Proving the ground-state spin of a seven-site cluster with seven bonds as a site energy varies

The seven sites have one orbital each, and the seven bonds are 1–2–3–4–5, 2–6, 2–7 and 3–5. The Hamiltonian is H = −t Σ hᵢⱼ + U Σ nᵢ↑nᵢ↓ + V Σ (nᵢ − 1)(nⱼ − 1), where hᵢⱼ = Σσ (c†ᵢσ cⱼσ + h.c.) hops along a bond. Here t = −1, U = 8 and V = 1.5 on the bonds, so energies are in units of |t|.

Let H(λ) be this Hamiltonian with the energy of sites 1, 6 and 7 lowered by λ. E(S) is the finite model's lowest energy with four electrons and total spin S. Which spin is lowest at each point of 1.5 ≤ λ ≤ 4?

Lower bounds are rounded down, intervals where the spin is proved are rounded inwards, and those that contain a crossing outwards. Percentages come from the printed intervals.

Values on a grid prove nothing in between, but each E is a minimum of functions linear in λ, and so is concave. It therefore lies above the chord through any two lower bounds, between their points, and below the straight line ⟨H(λ)⟩ of any one trial state, whose slope is that state's occupation of the shifted sites, with a minus sign. The lower bounds below come from verified Cholesky factorizations (the numbers of multiplets are 196 for S = 0 and 210 for S = 1; 0.3 s in all), and the lines from the lowest state at each point, rounded upwards.

λ | E(0) ≥ | line above E(0) | E(1) ≥ | line above E(1) | other spins ≥
1.5 | −5.6758 | −3.1952 − 1.6536λ | −6.1643 | −4.2869 − 1.2515λ | −5.2063
2.1 | −6.9252 | −1.4473 − 2.6084λ | −6.9513 | −4.07 − 1.3719λ | −6.6320
2.13 | −7.0035 | −1.436 − 2.6138λ | −6.9925 | −4.0572 − 1.378λ | −6.7143
2.2 | −7.1869 | −1.4098 − 2.6259λ | −7.1464 | −1.3823 − 2.62λ | −6.9068
2.5 | −7.9820 | −1.2974 − 2.6738λ | −7.9405 | −1.2595 − 2.6723λ | −7.7370
3 | −9.3361 | −1.1162 − 2.7399λ | −9.2949 | −1.0692 − 2.7418λ | −9.1375
4 | −12.1257 | −0.8 − 2.8314λ | −12.0871 | −0.7512 − 2.8339λ | −11.9870

The lines above E(0) from λ = 3 and 4 meet at λ ≈ 3.45574, at a height of −10.5846. The nearest rival chord, under E(1), is at −10.5674 there and clears both ends too, so S = 0 on that whole interval. Between λ = 1.5 and 2.1, the chord under E(0) minus the line −4.2869 − 1.2515λ above E(1) goes from 0.48835 to −0.01015, which gives S = 1 from 1.5 up to 2.087. Between λ = 2.13 and 2.1, the chord under E(1) minus the line −1.436 − 2.6138λ above E(0) goes from 0.010894 to −0.02632, which gives S = 0 from 2.13 down to 2.12122. The points were chosen one at a time, each near the middle of a long stretch that was still open. Using every interval's chords and the lines from its two ends, they decide this much:

point added | proved | share of the range left open
1.5 and 4 | S = 1 on (1.5, 1.86); S = 0 on (3.92, 4) | 82%
3 | S = 1 on (1.5, 1.91); S = 0 on (2.94, 4) | 41%
2.5 | S = 1 on (1.5, 1.96); S = 0 on (2.46, 4) | 20%
2.2 | S = 1 on (1.5, 2.03); S = 0 on (2.17, 4) | 5.6%
2.1 | S = 1 on (1.5, 2.12); S = 0 on (2.141, 4) | 0.84%
2.13 | S = 1 on (1.5, 2.12094); S = 0 on (2.12122, 4) | 0.011%

The triplet and the singlet cross somewhere in 2.12094 ≤ λ ≤ 2.12122. At λ = 2.13 their lines' slopes are −1.378 and −2.6138, so raising λ favours the singlet.